Is there a gap in a qubit chain with the moves 0011 ↔ 1010, 0111 ↔ 1101 ↔ 1110 and 1001 ↔ 1100?

Each site of an infinite chain has the states |0⟩, |1⟩, and H = Σhᵢ, where hᵢ acts on 4 consecutive sites as P₁ + 2P₂ + 3P₃ + 2P₄, with orthogonal projectors on
P₁: |0011⟩ − |1010⟩
P₂: 3|0111⟩ − |1101⟩ − |1110⟩
P₃: |1001⟩ − 2|1100⟩
P₄: the span of |0101⟩, |0110⟩, |1011⟩
Bound Δ, the infimum of the positive spectrum over all finite defects and domain walls between zero-energy states.

All bounds are rounded outwards (lower ones down, upper ones up). The percentage width comes from the printed bounds, as does the percentage after “at least”, which is rounded down.

The moves conserve the count N(1). Up to period 3, the repeating patterns on which no term acts are 0 and 1.

Upper bounds. H maps a finite defect in such patterns only to other shapes and positions of it, and any positive level among these is at least Δ (z is the Bloch phase per step, tried at ±1). A search of hundreds of defects for low levels gave these examples:
- …111 0 111… only hops, in steps of 1. On it 11H = 44 + 2z + 2z⁻¹ − 6z² − 6z⁻² − 6z³ − 6z⁻³. At z = 1 this is 24/11.
- …000 11 000…, …000 101 000… and …000 1001 000… form a closed class, which stays in place. On it 10H = [[49,−5,−12], [−5,25,0], [−12,0,6]]. Here the lowest level is at most 0.280489, a root of 5x³ − 40x² + 75x − 18.

On 5 sites, h₁+h₂ splits the strings on which it acts into connected classes. Those with the lowest nonzero levels are:
00111 01101 01110 10011 10101 11001 11010 11100: [[235,−60,−60,0,−55,0,0,0], [−60,240,20,0,0,0,0,0], [−60,20,200,0,0,0,−60,−60], [0,0,0,121,0,−132,−55,0], [−55,0,0,0,275,0,0,0], [0,0,0,−132,0,330,0,−132], [0,0,−60,−55,0,0,75,20], [0,0,−60,0,0,−132,20,284]]/110, eigenvalues 0.00239, 0.772, 1.22, 1.64, …
01001 01100: [[3,−6], [−6,22]]/5, characteristic polynomial 5x² − 25x + 6, eigenvalues (25 − √505)/10, (25 + √505)/10
01111 10111 11011 11101 11110: [[18,0,−6,−6,0], [0,40,0,−6,−6], [−6,0,24,2,0], [−6,−6,2,4,2], [0,−6,0,2,2]]/11, characteristic polynomial x(121x⁴ − 968x³ + 2460x² − 2096x + 304), eigenvalues 0, 0.181, 1.40, 2.60, 3.82

On 7 sites, h₁+h₂+h₃+h₄ has these lowest classes:
0000011 0001010: [[1,−1], [−1,5]]/2, characteristic polynomial x² − 3x + 1, eigenvalues (3 − √5)/2, (3 + √5)/2
the 27 strings connected to 0000111: eigenvalues 0.195, 0.391, 0.443, 0.567, …
0001001 0001100 0101000: [[6,−12,0], [−12,49,−5], [0,−5,25]]/10, characteristic polynomial 5x³ − 40x² + 75x − 18, eigenvalues 0.280, 2.42, 5.30
0010010 0011000 1010000: [[6,−12,0], [−12,49,−5], [0,−5,5]]/10, characteristic polynomial 5x³ − 30x² + 20x − 3, eigenvalues 0.220, 0.519, 5.26
the 21 strings connected to 0011111: eigenvalues 0.537, 1.17, 1.41, 1.60, …
0100100 0110000: [[3,−6], [−6,22]]/5, characteristic polynomial 5x² − 25x + 6, eigenvalues (25 − √505)/10, (25 + √505)/10
0111111 1011111 1101111 1110111 1111011 1111101 1111110: [[18,0,−6,−6,0,0,0], [0,40,0,−6,−6,0,0], [−6,0,42,2,−6,−6,0], [−6,−6,2,44,2,−6,−6], [0,−6,−6,2,26,2,0], [0,0,−6,−6,2,4,2], [0,0,0,−6,0,2,2]]/11, eigenvalues 0.0370, 0.242, 1.44, 2.05, …
1000011 1001010 1100010: [[5,−5,0], [−5,31,−12], [0,−12,24]]/10, characteristic polynomial 10x³ − 60x² + 85x − 24, eigenvalues 0.376, 1.58, 4.05

Lower bounds. Let εₘ be the least nonzero level of m consecutive terms with open ends. Terms more than 3 apart commute, so their products are ≥ 0, and ‖h‖ ≤ 3. Squaring the block and adding its translates, as Knabe did, then gives Δ ≥ (mεₘ − 3² × 3)/(m − 3), which no length below makes positive. More flexibly, a semidefinite program makes Σᵢⱼhᵢhⱼ/(m − |i − j|) − γΣhᵢ/m + Y⊗1 − 1⊗Y ≥ 0 on the block, where Y acts on the excited states of m − 1 terms, within each class of strings that they connect. Over all translates Y cancels and only distant products are missing, so H² ≥ γH and Δ ≥ γ.
m | largest matrix | εₘ ≥ | in the class of | unknowns in Y | γ | seconds
4 | 35 | 0.0370 | 0111111 | 299 | fails (≈ −0.37) | 0.2
5 | 69 | 0.0371 | 01111111 | 1302 | 0.280488 | 1
6 | 126 | 0.0375 | 011111111 | – | not run | 0.04
7 | 252 | 0.0375 | 0111111111 | – | not run | 0.1

What mattered at m = 5. Each version of that inequality is limited by a worst block state (uncertified), whose products at distance 0, 1, … add up to about the best γ, in units of its energy. With Y = 0 it has 24, 10, 11, 55, ≈0% of its energy on successive terms, whereas Y forces equal shares.
version | % of its energy in the leading parts of h | products by distance | γ
Y = 0 | P₃: 81, P₄: 10, P₁: 9, the rest: <1 | 2.724, −1.024, −0.376, −2.388, ≈0 | none
no products beyond distance 3 | P₄: 49, P₃: 44, P₁: 7 | 2.365, −1.700, −0.384, ≈0 | 0.280488
full | P₄: 49, P₃: 44, P₁: 7 | 2.365, −1.700, −0.384, ≈0, ≈0 | 0.280488

So 0.280488 ≤ Δ ≤ 0.280489, a width of under 0.001% of the upper bound. The level ε₇ ≤ 0.0376, with ≈0, 1, 1, 1, 30, 50, 17% of its energy on successive terms, lies at least 86% below Δ: the ends put it inside the bulk gap.